# Superexchange as a rigorous lower bound: 8 electrons in 6 orbitals of hydrazoic acid with its N2–N3 bond stretched to 2.55 Å

Hydrazoic acid (HN₃, SMILES N=[N+]=[N-], with its heavy atoms numbered from the left), with its N2–N3 bond stretched from 1.12 to 2.55 Å. It lies in the xy plane. Bond lengths in Å: N1–N2 1.19. We keep 8 electrons in 6 atom-centred combinations of RHF/def2-SVP orbitals, and freeze the other 14. They are 1 = p(N2), 2 = p(N3), 3 = pz(N3), 4 = sp(N1), 5 = pz(N1), 6 = pz(N2). Only the Coulomb integrals (pp|qq) and the larger exchange integrals (pq|pq) are kept, and the mean field of the others is included in h.

H = Σ h_pq E_pq + ½ Σ (pq|rs) (E_pq E_rs − δ_qr E_ps), where E_pq = a†_p↑ a_q↑ + a†_p↓ a_q↓. It is defined by these rounded integrals, in units of 10 millihartree, with h_pq = h_qp and (pq|rs) = (qp|rs) = (rs|pq). Any others are zero.
h11 = −283, h22 = −254, h33 = −254, h44 = −312, h55 = −299, h66 = −286, h12 = −4, h14 = −16, h24 = 3, h35 = 1, h36 = −1, h56 = −18
(11|11) = 68, (11|22) = 21, (11|33) = 20, (11|44) = 35, (11|55) = 38, (11|66) = 64, (22|22) = 63, (22|33) = 59, (22|44) = 15, (22|55) = 16, (22|66) = 21, (33|33) = 68, (33|44) = 13, (33|55) = 14, (33|66) = 20, (44|44) = 80, (44|55) = 65, (44|66) = 34, (55|55) = 73, (55|66) = 39, (66|66) = 75
(16|16) = 4, (23|23) = 3, (45|45) = 7

Proved bounds are rounded outwards, and the gaps between them come from the printed numbers. Means, estimates and other approximate numbers below are rounded one at a time, so a list of them can miss its exact total in the last digit, and one that shows as zero may just be small. The bounds and gains that are used to compare choices come from unrounded coefficients, so a proof with rounded ones can differ from them. Choices that are combined are tuned again together, so their gains do not simply add.

The aim is to bound the lowest energy E of 8 electrons from below, starting from the limit of weak hopping. Write n_p = E_pp, T_pq = E_pq + E_qp and S_p for the spin in orbital p, with numbers in place of subscripts, as in T12.

## Charges, spins and hops

An exchange integral K = (pq|pq) contributes −2K S_p·S_q − ½ K n_p n_q, and also moves a pair between the occupations (n_p, n_q) = (2, 0) and (0, 2) with the amplitude K. Adding K to the energy of each of those two makes that pair hopping a square. Dropping these squares leaves
H ≥ D − 4 T12 − 16 T14 + 3 T24 + T35 − T36 − 18 T56 − 8 S1·S6 − 6 S2·S3 − 14 S4·S5,
where D depends only on the occupations. It is Σ h_pp n_p, plus (pp|pp) for each doubly occupied orbital, plus ((pp|qq) − ½ K) n_p n_q for each p < q, less K where they hold (2, 0) or (0, 2).

Writing the occupations of orbitals 1 to 6 in a row, D is lowest for 112211, where it is −1343. If the hops t T_pq between two singly occupied orbitals lead to occupations that are higher by Δ and Δ′, second-order perturbation theory lowers their singlet by J ≈ 2t²/Δ + 2t²/Δ′. That is Anderson's superexchange, which is an estimate and not a bound.

| hop | t | rise in D | estimated J |
| --- | --- | --- | --- |
| T12 | −4 | 43 (to 202211), 43 (to 022211) | 1.49 |
| T14 | −16 | 41.5 (to 212111) | none |
| T24 | 3 | 57.5 (to 122111) | none |
| T35 | 1 | 52.5 (to 111221) | none |
| T36 | −1 | 47.5 (to 111212) | none |
| T56 | −18 | 35 (to 112220), 28 (to 112202) | 41.66 |

## A trial state

H is small enough to diagonalize numerically, so we use the ground state to choose the total spin and up to six ways to pair the spins. Start from a spin state Φ with the occupations 112211, creating the electrons in the order of their orbitals. A bracket [pq] means that the spins of p and q are ↑↓ − ↓↑. Then mix in the hops, with amplitudes that are tuned between 0 and twice the estimate −t/Δ, and rounded:
Φ = 10[12][56] + [15][26]
X = 0.11 E12 + 0.12 E21 + 0.42 E14 − 0.09 E24 − 0.03 E53 + 0.02 E63 + 0.44 E56 + 0.34 E65
ψ = (1 + X + X²/2) Φ
Summing exactly over its determinants gives, for the main couplings and hops,
⟨S1·S6⟩ ≈ 0.03, ⟨S5·S6⟩ ≈ −0.54
⟨T14⟩ ≈ 0.65, ⟨T56⟩ ≈ 1.75
The hops contribute −45.83 to its energy and the rest of H −1327.50, both rounded up, so E ≤ −1373.33.

## Completing the square on each hop

When orbitals p and q hold two electrons, T_pq connects only their singlet |s⟩ to |20⟩ and |02⟩, each with the amplitude √2. For any α, α′ > 0 take the vectors x = α|20⟩ + √2 t|s⟩ and y = α′|02⟩ + √2 t|s⟩. The nonnegative operator xx†/α + yy†/α′ is then that part of t T_pq, plus α|20⟩⟨20| + α′|02⟩⟨02| + J|s⟩⟨s|. When they hold one or three electrons, T_pq has the eigenvalues ±1, so t T_pq + |t| ≥ 0. Altogether,
t T_pq ≥ −F(n_p, n_q) − J |s⟩⟨s|, with J = 2t²/α + 2t²/α′,
where F(2, 0) = α, F(0, 2) = α′, F = |t| when n_p + n_q is odd, and F = 0 otherwise. On singly occupied orbitals |s⟩⟨s| = ¼ − S_p·S_q.

A larger α gives a smaller J, but it is taken from the energy of the ionic occupations, which mustn't sink below the rest. So α can be about Δ, less |t| for each other hop that the transfer leaves with an odd number of electrons, plus the spin energy that the transfer destroys. Occupations with two transfers limit the sum of two α, and at a fixed sum, Σ t²/α is least with each α in proportion to |t|. These values were tuned numerically, and each J is rounded up. To allow for rounding, the tuning for a proof keeps 1.5 millihartree to spare on all the occupations but those of Φ.

| hop | Σ of the sizes of the other hops at its ends | α | α′ | J |
| --- | --- | --- | --- | --- |
| T12 | 19 | 39 | 11 | 3.73 |
| T14 | 7 | 77 | 20 | 32.25 |
| T24 | 20 | 21 | 19 | 1.81 |
| T35 | 19 | 1.6 | 42 | 1.3 |
| T36 | 19 | 0.99 | 41 | 2.07 |
| T56 | 2 | 35 | 57 | 29.89 |

A hop that has an odd number of electrons in 112211 itself would lose a whole |t| there. But its two values of F need only have a product of at least t², so move most of the cost to the other side:
T14: F(2, 1) = 24 and F(1, 2) = 10.67
T24: F(2, 1) = 6.7 and F(1, 2) = 1.35
T35: F(1, 2) = 2 and F(2, 1) = 0.5
T36: F(1, 2) = 1.9 and F(2, 1) = 0.53

Now H is at least D − Σ F plus spin terms. These are −J/4 for each hop whose orbitals are both singly occupied, and the Heisenberg model
3.73 S1·S2 + 32.25 S1·S4 − 8 S1·S6 − 6 S2·S3 + 1.81 S2·S4 + 1.3 S3·S5 + 2.07 S3·S6 − 14 S4·S5 + 29.89 S5·S6

## Bounding the spins

In 112211 only orbitals 1, 2, 5 and 6 have spins, so concentrate on the couplings among those, and bound each of the others by itself. Each S_p·S_q lies between −¾ and ¼, which gives about −27.22. But a spin can't satisfy all its couplings at once, so split the model into clusters and bound each whole. Three spins with the couplings a, b and c have their lowest doublet at −(a + b + c)/4 − ½ √(a² + b² + c² − ab − bc − ca), because adding (a + b + c)/4 leaves an operator whose square is constant on doublets. The formula for three spins also gives the lowest singlet of four spins, with a, b, c = J12 + J34, J13 + J24, J14 + J23 in terms of their couplings. Every level of four spins that isn't a singlet appears among the four states with one spin down.

- 3.73 S1·S2 − 8 S1·S6 + 29.89 S5·S6 has a, b, c = 33.62, 0, −8, so the lowest singlet is near −25.53, the lowest state with one spin down near −21.85 and the state with all spins up near 6.41. It is at least −25.54.

With −J/4 for each hop between lone spins, summed and rounded down, the spin terms in 112211 are at least −25.54 − 8.41 = −33.95.

## Checking the occupations

An empty or doubly occupied orbital has no spin, so it drops out of its clusters, and what is left of each is bounded in the same way, rounding down. What remains is a classical problem: to find the lowest total among the 90 ways to occupy the orbitals. The closest contenders are these.

| occupations | D − D(112211) | Σ F | spin terms, at least | total |
| --- | --- | --- | --- | --- |
| 112211 | 0 | 13.05 | −33.95 | −47 |
| 121211 | 3 | 14.67 | −33.63 | −45.3 |
| 121121 | 20 | 30.7 | −36.33 | −47.03 |
| 212120 | 21 | 63.99 | −1.82 | −44.81 |
| 221120 | 24 | 68.7 | 0 | −44.7 |
| 112202 | 28 | 70.62 | −3.74 | −46.36 |
| 121202 | 30 | 74.57 | 0 | −44.57 |
| 202211 | 43 | 59.03 | −29.9 | −45.93 |
| 221021 | 75 | 118 | −2.08 | −45.08 |
| 120122 | 80 | 93.7 | −32.26 | −45.96 |

The other 80 have totals of at least −44.21. Hence E ≥ −1343 − 47.03 = −1390.03.

The lower bound is at most 16.70 below the upper bound. Evaluating each nonnegative part in ψ shows where that slack lies.

| part | slack |
| --- | --- |
| the squares for T14 | 2.09 |
| the squares for T56 | 1.86 |
| the squares for the weaker hops | 3.21 |
| the squares for pair hopping | 0.77 |
| the bounds on the spin terms | 0.38 |
| occupations whose total isn't the lowest | 8.38 |
| rounding of the total and of the rows above | 0.01 |

## Letting α depend on the other orbitals

A transfer can cost much less once other electrons have moved, and a single α has to respect the cheapest case. The least rise in D for each of the main hops between lone spins, first from 112211 and then from any occupations with one electron at each of its ends, is: T12, 43 and −102; T56, 28 and −60.

The other orbitals' occupations commute with T_pq, so its squares may depend on them. When they differ from those in 112211, use other values β and β′ in place of α and α′. The singlet then costs 2t²/β + 2t²/β′, and any excess over J, rounded up, becomes F(1, 1).

With everything optimized again and nothing rounded, the bound would be about −1389.04 without any β. From there, using β for one hop would gain (computed, not proved): T12, 0.98; T56, 2.07. Doing it for all of these would gain 2.22. A hop can help with others though not alone, so start from all of them, and leave out each in turn, smallest gain first, if nine tenths of that total remains. Do it for T56.

| hop | α | α′ | J | β, β′ and F(1, 1) |
| --- | --- | --- | --- | --- |
| T12 | 21 | 8.3 | 5.38 | none |
| T14 | 60 | 21 | 32.92 | none |
| T24 | 37 | 33 | 1.04 | none |
| T35 | 4.9 | 40 | 0.46 | none |
| T36 | 1.9 | 41 | 1.11 | none |
| T56 | 59 | 49 | 24.21 | 33, 57, 6.8 |

T14: F(2, 1) = 24 and F(1, 2) = 10.67
T24: F(2, 1) = 4.7 and F(1, 2) = 1.92
T35: F(1, 2) = 1.4 and F(2, 1) = 0.72
T36: F(1, 2) = 0.87 and F(2, 1) = 1.15

The clusters become
- 5.38 S1·S2 − 8 S1·S6 + 24.21 S5·S6 has a, b, c = 29.59, 0, −8, so the lowest singlet is near −22.55, the lowest state with one spin down near −17.26 and the state with all spins up near 5.40. It is at least −22.55.

With −J/4 for each hop between lone spins, summed and rounded down, the spin terms in 112211 are at least −22.55 − 7.4 = −29.95.

| occupations | D − D(112211) | Σ F | spin terms, at least | total |
| --- | --- | --- | --- | --- |
| 112211 | 0 | 14.46 | −29.95 | −44.41 |
| 121211 | 3 | 21.47 | −26.22 | −44.69 |
| 112121 | 17 | 19.15 | −40.49 | −42.64 |
| 121121 | 20 | 28.1 | −36.04 | −44.14 |
| 212120 | 21 | 62.9 | −1.04 | −42.94 |
| 112202 | 28 | 66.49 | −5.39 | −43.88 |
| 121202 | 30 | 73.54 | 0 | −43.54 |
| 112220 | 35 | 73.49 | −5.39 | −43.88 |
| 202211 | 43 | 62.67 | −24.22 | −43.89 |
| 022202 | 48 | 91.2 | 0 | −43.2 |

The other 80 have totals of at least −42.62. Hence E ≥ −1343 − 44.69 = −1387.69.

The lower bound is at most 14.36 below the upper bound. Evaluating each nonnegative part in ψ shows where that slack lies.

| part | slack |
| --- | --- |
| the squares for T14 | 2.10 |
| the squares for T56 | 1.01 |
| the squares for the weaker hops | 6.00 |
| the squares for pair hopping | 0.77 |
| the bounds on the spin terms | 0.39 |
| occupations whose total isn't the lowest | 4.09 |

## Result

So −1387.69 ≤ E ≤ −1373.33 is proved for this Hamiltonian. The window is 14.36 wide (about 144 millihartree). Diagonalizing in floating point gives E ≈ −1374.77, which isn't part of the proof.

# The same method for 6 electrons in 5 orbitals of the triplet O=CC=[Si] with its O–C2 bond stretched to 1.40 Å

The triplet C₂H₂OSi (SMILES O=CC=[Si], with its heavy atoms numbered from the left), with its O–C2 bond stretched from 1.23 to 1.40 Å. Bond lengths in Å: C2–C3 1.37. We keep 6 electrons in 5 atom-centred combinations of ROHF/6-31G orbitals of the triplet, and freeze the other 30. They are 1 = s(Si), 2 = p(C2), 3 = p(C3), 4 = p(O), 5 = p(Si). Only the Coulomb integrals (pp|qq) and the larger exchange integrals (pq|pq) are kept, and the mean field of the others is included in h.

H = Σ h_pq E_pq + ½ Σ (pq|rs) (E_pq E_rs − δ_qr E_ps), where E_pq = a†_p↑ a_q↑ + a†_p↓ a_q↓. It is defined by these rounded integrals, in millihartree, with h_pq = h_qp and (pq|rs) = (qp|rs) = (rs|pq). Any others are zero.
h11 = −1753, h22 = −1586, h33 = −1578, h44 = −1680, h55 = −1503, h12 = 1, h13 = 3, h14 = −1, h23 = −143, h24 = −121, h25 = 3, h34 = 19, h35 = −78, h45 = −10
(11|11) = 433, (11|22) = 163, (11|33) = 213, (11|44) = 154, (11|55) = 363, (22|22) = 613, (22|33) = 326, (22|44) = 329, (22|55) = 177, (33|33) = 613, (33|44) = 200, (33|55) = 237, (44|44) = 820, (44|55) = 161, (55|55) = 365
(15|15) = 74

The aim is to bound the lowest energy E of 6 electrons from below, starting from the limit of weak hopping.

## Charges, spins and hops

An exchange integral K = (pq|pq) contributes −2K S_p·S_q − ½ K n_p n_q, and also moves a pair between the occupations (n_p, n_q) = (2, 0) and (0, 2) with the amplitude K. Adding K to the energy of each of those two makes that pair hopping a square. Dropping these squares leaves
H ≥ D + T12 + 3 T13 − T14 − 143 T23 − 121 T24 + 3 T25 + 19 T34 − 78 T35 − 10 T45 − 148 S1·S5,
where D depends only on the occupations. It is Σ h_pp n_p, plus (pp|pp) for each doubly occupied orbital, plus ((pp|qq) − ½ K) n_p n_q for each p < q, less K where they hold (2, 0) or (0, 2).

Writing the occupations of orbitals 1 to 5 in a row, D is lowest for 21111, where it is −6278.

| hop | t | rise in D | estimated J |
| --- | --- | --- | --- |
| T12 | 1 | 486 (to 12111) | none |
| T13 | 3 | 475 (to 11211) | none |
| T14 | −1 | 448 (to 11121) | none |
| T23 | −143 | 248 (to 22011), 326 (to 20211) | 290.4 |
| T24 | −121 | 538 (to 22101), 237 (to 20121) | 178.0 |
| T25 | 3 | 210 (to 22110), 340 (to 20112) | 0.1 |
| T34 | 19 | 706 (to 21201), 327 (to 21021) | 3.2 |
| T35 | −78 | 189 (to 21210), 241 (to 21012) | 114.9 |
| T45 | −10 | 179 (to 21120), 610 (to 21102) | 1.4 |

## A trial state

H is small enough to diagonalize numerically, so we use the ground state to choose the total spin and up to six ways to pair the spins. Start from a spin state Φ with the occupations 21111, creating the electrons in the order of their orbitals. A bracket [pq] means that the spins of p and q are ↑↓ − ↓↑. Then mix in the hops, with amplitudes that are tuned between 0 and twice the estimate −t/Δ, and rounded:
Φ = 10[24][35] + 7[23][45]
X = −0.01 E31 + 0.47 E23 + 0.36 E32 + 0.22 E24 + 0.42 E42 − 0.05 E34 − 0.12 E43 + 0.29 E35 + 0.24 E53
ψ = (1 + X + X²/2) Φ
Summing exactly over its determinants gives, for the main couplings and hops,
⟨S2·S3⟩ ≈ −0.27, ⟨S2·S4⟩ ≈ −0.41, ⟨S3·S5⟩ ≈ −0.43
⟨T23⟩ ≈ 1.10, ⟨T24⟩ ≈ 1.16, ⟨T35⟩ ≈ 1.04
The hops contribute −375.9 to its energy and the rest of H −6165.0, both rounded up, so E ≤ −6540.9.

## Completing the square on each hop

These values were tuned numerically, and each J is rounded up.

| hop | Σ of the sizes of the other hops at its ends | α | α′ | J |
| --- | --- | --- | --- | --- |
| T12 | 271 | 0.1 | 3.1 | 20.7 |
| T13 | 242 | 0.1 | 8.9 | 182.1 |
| T14 | 154 | 0.1 | 6.9 | 20.3 |
| T23 | 225 | 421 | 285 | 240.7 |
| T24 | 177 | 390 | 263 | 186.5 |
| T25 | 353 | 59 | 59 | 0.7 |
| T34 | 356 | 374 | 290 | 4.5 |
| T35 | 178 | 169 | 250 | 120.7 |
| T45 | 222 | 19 | 29 | 17.5 |

A hop that has an odd number of electrons in 21111 itself would lose a whole |t| there. But its two values of F need only have a product of at least t², so move most of the cost to the other side:
T12: F(1, 2) = 41 and F(2, 1) = 0.1
T13: F(1, 2) = 259 and F(2, 1) = 0.1
T14: F(1, 2) = 80 and F(2, 1) = 0.1

Now H is at least D − Σ F plus spin terms. These are −J/4 for each hop whose orbitals are both singly occupied, and the Heisenberg model
20.7 S1·S2 + 182.1 S1·S3 + 20.3 S1·S4 − 148 S1·S5 + 240.7 S2·S3 + 186.5 S2·S4 + 0.7 S2·S5 + 4.5 S3·S4 + 120.7 S3·S5 + 17.5 S4·S5

## Bounding the spins

In 21111 only orbitals 2, 3, 4 and 5 have spins, so concentrate on the couplings among those, and bound each of the others by itself. Each S_p·S_q lies between −¾ and ¼, which gives about −428.0. But a spin can't satisfy all its couplings at once, so split the model into clusters and bound each whole.

- 240.7 S2·S3 + 186.5 S2·S4 + 0.7 S2·S5 + 4.5 S3·S4 + 120.7 S3·S5 + 17.5 S4·S5 has a, b, c = 258.2, 307.2, 5.2, so the lowest singlet is near −283.0, the lowest state with one spin down near −203.5 and the state with all spins up near 142.7. It is at least −283.1.

With −J/4 for each hop between lone spins, summed and rounded down, the spin terms in 21111 are at least −283.1 − 142.7 = −425.8.

## Checking the occupations

What remains is a classical problem: to find the lowest total among the 45 ways to occupy the orbitals. The closest contenders are these.

| occupations | D − D(21111) | Σ F | spin terms, at least | total |
| --- | --- | --- | --- | --- |
| 21111 | 0 | 0.3 | −425.8 | −426.1 |
| 11112 | 227 | 91 | −546.3 | −410.3 |
| 22011 | 248 | 642.2 | −17.6 | −411.8 |
| 20220 | 316 | 736.1 | 0 | −420.1 |
| 12012 | 465 | 865 | −20.4 | −420.4 |
| 10221 | 595 | 979 | −37 | −421 |
| 22002 | 669 | 1090.2 | 0 | −421.2 |

The other 38 have totals of at least −373.8. Hence E ≥ −6278 − 426.1 = −6704.1.

The lower bound is at most 163.2 below the upper bound.

| part | slack |
| --- | --- |
| the squares for T23 | 31.2 |
| the squares for T24 | 27.2 |
| the squares for T35 | 25.9 |
| the squares for the weaker hops | 34.0 |
| the squares for pair hopping | 4.9 |
| the bounds on the spin terms | 0.1 |
| occupations whose total isn't the lowest | 39.8 |
| rounding of the total and of the rows above | 0.1 |

## Letting α depend on the other orbitals

The least rise in D for each of the main hops between lone spins, first from 21111 and then from any occupations with one electron at each of its ends, is: T23, 248 and 59; T24, 237 and 113; T25, 210 and −317; T34, 327 and 248; T35, 189 and −247; T45, 179 and −10.

The other orbitals' occupations commute with T_pq, so its squares may depend on them. When they differ from those in 21111, use other values β and β′ in place of α and α′.

With everything optimized again and nothing rounded, the bound would be about −6701.8 without any β. From there, using β for one hop would gain (computed, not proved): T23, 46.5; T24, 40.0; T25, 0.0; T34, 0.0; T35, 34.6; T45, 11.3. Doing it for all of these would gain 65.2. A hop can help with others though not alone, so start from all of them, and leave out each in turn, smallest gain first, if nine tenths of that total remains. Do it for T23 and T24.

| hop | α | α′ | J | β, β′ and F(1, 1) |
| --- | --- | --- | --- | --- |
| T12 | 0.1 | 9.9 | 20.3 | none |
| T13 | 0.3 | 29 | 60.7 | none |
| T14 | 0.1 | 10 | 20.2 | none |
| T23 | 373 | 451 | 200.4 | 354, 225, 96.9 |
| T24 | 602 | 302 | 145.7 | 391, 248, 47.3 |
| T25 | 55 | 55 | 0.7 | none |
| T34 | 351 | 285 | 4.6 | none |
| T35 | 180 | 232 | 120.1 | none |
| T45 | 21 | 49 | 13.7 | none |

T12: F(1, 2) = 74 and F(2, 1) = 0.1
T13: F(1, 2) = 264 and F(2, 1) = 0.1
T14: F(1, 2) = 87 and F(2, 1) = 0.1

The clusters become
- 200.4 S2·S3 + 145.7 S2·S4 + 0.7 S2·S5 + 4.6 S3·S4 + 120.1 S3·S5 + 13.7 S4·S5 has a, b, c = 214.1, 265.8, 5.3, so the lowest singlet is near −240.7, the lowest state with one spin down near −168.1 and the state with all spins up near 121.3. It is at least −240.8.

With −J/4 for each hop between lone spins, summed and rounded down, the spin terms in 21111 are at least −240.8 − 121.3 = −362.1.

| occupations | D − D(21111) | Σ F | spin terms, at least | total |
| --- | --- | --- | --- | --- |
| 21111 | 0 | 0.3 | −362.1 | −362.4 |
| 21120 | 179 | 339.1 | −200.4 | −360.5 |
| 21210 | 189 | 402.5 | −145.8 | −359.3 |
| 11112 | 227 | 235.2 | −364.3 | −372.5 |
| 20121 | 237 | 477.2 | −120.2 | −360.4 |
| 21012 | 241 | 454.8 | −145.8 | −359.6 |
| 22011 | 248 | 594.4 | −13.8 | −360.2 |
| 20211 | 326 | 672.2 | −13.8 | −360 |
| 12012 | 465 | 813 | −20.3 | −368.3 |
| 22101 | 538 | 777.2 | −120.2 | −359.4 |

The other 35 have totals of at least −358.1. Hence E ≥ −6278 − 372.5 = −6650.5.

The lower bound is at most 109.6 below the upper bound.

| part | slack |
| --- | --- |
| the squares for T23 | 16.0 |
| the squares for T24 | 14.5 |
| the squares for T35 | 25.5 |
| the squares for the weaker hops | 31.6 |
| the squares for pair hopping | 4.9 |
| the bounds on the spin terms | 0.1 |
| occupations whose total isn't the lowest | 17.0 |

## Result

So −6650.5 ≤ E ≤ −6540.9 is proved for this Hamiltonian. The window is 109.6 millihartree wide. Diagonalizing in floating point gives E ≈ −6549.2, which isn't part of the proof.

# The same method for 6 electrons in 5 orbitals of the triplet O=CC=[Si] with its O–C2 bond stretched to 1.95 Å

The triplet C₂H₂OSi (SMILES O=CC=[Si], with its heavy atoms numbered from the left), with its O–C2 bond stretched from 1.23 to 1.95 Å. Bond lengths in Å: C2–C3 1.37. We keep 6 electrons in 5 atom-centred combinations of ROHF/6-31G orbitals of the triplet, and freeze the other 30. They are 1 = s(Si), 2 = p(C2), 3 = p(C3), 4 = p(O), 5 = p(Si). Only the Coulomb integrals (pp|qq) and the larger exchange integrals (pq|pq) are kept, and the mean field of the others is included in h.

H = Σ h_pq E_pq + ½ Σ (pq|rs) (E_pq E_rs − δ_qr E_ps), where E_pq = a†_p↑ a_q↑ + a†_p↓ a_q↓. It is defined by these rounded integrals, in millihartree, with h_pq = h_qp and (pq|rs) = (qp|rs) = (rs|pq). Any others are zero.
h11 = −1751, h22 = −1518, h33 = −1566, h44 = −1492, h55 = −1495, h13 = 2, h23 = −140, h24 = −43, h25 = 2, h34 = 7, h35 = −84, h45 = −6
(11|11) = 434, (11|22) = 162, (11|33) = 213, (11|44) = 144, (11|55) = 364, (22|22) = 607, (22|33) = 324, (22|44) = 254, (22|55) = 176, (33|33) = 621, (33|44) = 168, (33|55) = 238, (44|44) = 817, (44|55) = 147, (55|55) = 367
(15|15) = 75

The aim is to bound the lowest energy E of 6 electrons from below, starting from the limit of weak hopping.

## Charges, spins and hops

An exchange integral K = (pq|pq) contributes −2K S_p·S_q − ½ K n_p n_q, and also moves a pair between the occupations (n_p, n_q) = (2, 0) and (0, 2) with the amplitude K. Adding K to the energy of each of those two makes that pair hopping a square. Dropping these squares leaves
H ≥ D + 2 T13 − 140 T23 − 43 T24 + 2 T25 + 7 T34 − 84 T35 − 6 T45 − 150 S1·S5,
where D depends only on the occupations. It is Σ h_pp n_p, plus (pp|pp) for each doubly occupied orbital, plus ((pp|qq) − ½ K) n_p n_q for each p < q, less K where they hold (2, 0) or (0, 2).

Writing the occupations of orbitals 1 to 5 in a row, D is lowest for 21111, where it is −6141.

| hop | t | rise in D | estimated J |
| --- | --- | --- | --- |
| T13 | 2 | 469.5 (to 11211) | none |
| T23 | −140 | 253 (to 22011), 327 (to 20211) | 274.8 |
| T24 | −43 | 548 (to 22101), 368 (to 20121) | 16.8 |
| T25 | 2 | 197 (to 22110), 350 (to 20112) | 0.1 |
| T34 | 7 | 678 (to 21201), 424 (to 21021) | 0.4 |
| T35 | −84 | 179 (to 21210), 258 (to 21012) | 133.5 |
| T45 | −6 | 241 (to 21120), 574 (to 21102) | 0.4 |

## A trial state

H is small enough to diagonalize numerically, so we use the ground state to choose the total spin and up to six ways to pair the spins. Start from a spin state Φ with the occupations 21111, creating the electrons in the order of their orbitals. A bracket [pq] means that the spins of p and q are ↑↓ − ↓↑. Then mix in the hops, with amplitudes that are tuned between 0 and twice the estimate −t/Δ, and rounded:
Φ = 5[23][45] + 2[24][35]
X = −0.01 E31 + 0.5 E23 + 0.42 E32 + 0.09 E24 + 0.12 E42 − 0.02 E25 − 0.02 E34 + 0.35 E35 + 0.32 E53
ψ = (1 + X + X²/2) Φ
Summing exactly over its determinants gives, for the main couplings and hops,
⟨S2·S3⟩ ≈ −0.45, ⟨S3·S5⟩ ≈ −0.19
⟨T23⟩ ≈ 1.58, ⟨T24⟩ ≈ 0.30, ⟨T35⟩ ≈ 0.78
The hops contribute −298.8 to its energy and the rest of H −6045.7, both rounded up, so E ≤ −6344.5.

## Completing the square on each hop

These values were tuned numerically, and each J is rounded up.

| hop | Σ of the sizes of the other hops at its ends | α | α′ | J |
| --- | --- | --- | --- | --- |
| T13 | 231 | 0.1 | 2.9 | 82.8 |
| T23 | 138 | 393 | 378 | 203.5 |
| T24 | 155 | 226 | 104 | 52 |
| T25 | 273 | 50 | 47 | 0.4 |
| T34 | 275 | 175 | 175 | 1.2 |
| T35 | 157 | 203 | 304 | 116 |
| T45 | 136 | 17 | 37 | 6.2 |

A hop that has an odd number of electrons in 21111 itself would lose a whole |t| there. But its two values of F need only have a product of at least t², so move most of the cost to the other side:
T13: F(1, 2) = 370 and F(2, 1) = 0.1

Now H is at least D − Σ F plus spin terms. These are −J/4 for each hop whose orbitals are both singly occupied, and the Heisenberg model
82.8 S1·S3 − 150 S1·S5 + 203.5 S2·S3 + 52 S2·S4 + 0.4 S2·S5 + 1.2 S3·S4 + 116 S3·S5 + 6.2 S4·S5

## Bounding the spins

In 21111 only orbitals 2, 3, 4 and 5 have spins, so concentrate on the couplings among those, and bound each of the others by itself. Each S_p·S_q lies between −¾ and ¼, which gives about −284.5. But a spin can't satisfy all its couplings at once, so split the model into clusters and bound each whole.

- 203.5 S2·S3 + 52 S2·S4 + 0.4 S2·S5 + 1.2 S3·S4 + 116 S3·S5 + 6.2 S4·S5 has a, b, c = 209.7, 168, 1.6, so the lowest singlet is near −190.2, the lowest state with one spin down near −163.7 and the state with all spins up near 94.8. It is at least −190.2.

With −J/4 for each hop between lone spins, summed and rounded down, the spin terms in 21111 are at least −190.2 − 94.9 = −285.1.

## Checking the occupations

What remains is a classical problem: to find the lowest total among the 45 ways to occupy the orbitals. The closest contenders are these.

| occupations | D − D(21111) | Σ F | spin terms, at least | total |
| --- | --- | --- | --- | --- |
| 21111 | 0 | 0.1 | −285.1 | −285.2 |
| 22011 | 253 | 529.1 | −6.3 | −282.4 |
| 21012 | 258 | 459.1 | −52 | −253.1 |
| 20220 | 420 | 702 | 0 | −282 |
| 12012 | 473 | 755 | 0 | −282 |
| 10212 | 569 | 851 | 0 | −282 |
| 22002 | 679 | 960.1 | 0 | −281.1 |
| 10221 | 699.5 | 944 | −37.5 | −282 |

The other 37 have totals of at least −231. Hence E ≥ −6141 − 285.2 = −6426.2.

The lower bound is at most 81.7 below the upper bound.

| part | slack |
| --- | --- |
| the squares for T23 | 7.2 |
| the squares for T24 | 21.2 |
| the squares for T35 | 15.2 |
| the squares for the weaker hops | 11.1 |
| the squares for pair hopping | 4.0 |
| the bounds on the spin terms | 2.6 |
| occupations whose total isn't the lowest | 20.3 |
| rounding of the total and of the rows above | 0.1 |

## Letting α depend on the other orbitals

The least rise in D for each of the main hops between lone spins, first from 21111 and then from any occupations with one electron at each of its ends, is: T23, 253 and 105; T24, 368 and 219; T25, 197 and −247; T34, 424 and 401; T35, 179 and −213; T45, 241 and 93.

The other orbitals' occupations commute with T_pq, so its squares may depend on them. When they differ from those in 21111, use other values β and β′ in place of α and α′.

With everything optimized again and nothing rounded, the bound would be about −6425.0 without any β. From there, using β for one hop would gain (computed, not proved): T23, 29.7; T24, 21.6; T25, 0.0; T34, 0.0; T35, 27.8; T45, 4.7. Doing it for all of these would gain 36.4. A hop can help with others though not alone, so start from all of them, and leave out each in turn, smallest gain first, if nine tenths of that total remains. Do it for T23 and T35.

| hop | α | α′ | J | β, β′ and F(1, 1) |
| --- | --- | --- | --- | --- |
| T13 | 0.1 | 11 | 80.8 | none |
| T23 | 362 | 436 | 198.2 | 272, 238, 110.7 |
| T24 | 428 | 255 | 23.2 | none |
| T25 | 94 | 94 | 0.2 | none |
| T34 | 330 | 330 | 0.6 | none |
| T35 | 248 | 327 | 100.1 | 128, 146, 106.9 |
| T45 | 44 | 79 | 2.6 | none |

T13: F(1, 2) = 323 and F(2, 1) = 0.1

The clusters become
- 198.2 S2·S3 + 23.2 S2·S4 + 0.2 S2·S5 + 0.6 S3·S4 + 100.1 S3·S5 + 2.6 S4·S5 has a, b, c = 200.8, 123.3, 0.8, so the lowest singlet is near −168.6, the lowest state with one spin down near −158.2 and the state with all spins up near 81.2. It is at least −168.6.

With −J/4 for each hop between lone spins, summed and rounded down, the spin terms in 21111 are at least −168.6 − 81.3 = −249.9.

| occupations | D − D(21111) | Σ F | spin terms, at least | total |
| --- | --- | --- | --- | --- |
| 21111 | 0 | 0.1 | −249.9 | −250 |
| 21210 | 179 | 403 | −23.2 | −247.2 |
| 11112 | 231 | 202.7 | −285.5 | −257.2 |
| 21120 | 241 | 290.8 | −198.3 | −248.1 |
| 22011 | 253 | 498.1 | −2.7 | −247.8 |
| 21012 | 258 | 482.1 | −23.2 | −247.3 |
| 20211 | 327 | 572 | −2.7 | −247.7 |
| 20121 | 368 | 517 | −100.2 | −249.2 |
| 22002 | 679 | 925.1 | 0 | −246.1 |
| 10221 | 699.5 | 908 | −37.5 | −246 |

The other 35 have totals of at least −245. Hence E ≥ −6141 − 257.2 = −6398.2.

The lower bound is at most 53.7 below the upper bound.

| part | slack |
| --- | --- |
| the squares for T23 | 5.1 |
| the squares for T24 | 10.8 |
| the squares for T35 | 12.3 |
| the squares for the weaker hops | 9.7 |
| the squares for pair hopping | 4.0 |
| the bounds on the spin terms | 0.3 |
| occupations whose total isn't the lowest | 11.3 |
| rounding of the total and of the rows above | 0.2 |

## Result

So −6398.2 ≤ E ≤ −6344.5 is proved for this Hamiltonian. The window is 53.7 millihartree wide. Diagonalizing in floating point gives E ≈ −6345.6, which isn't part of the proof.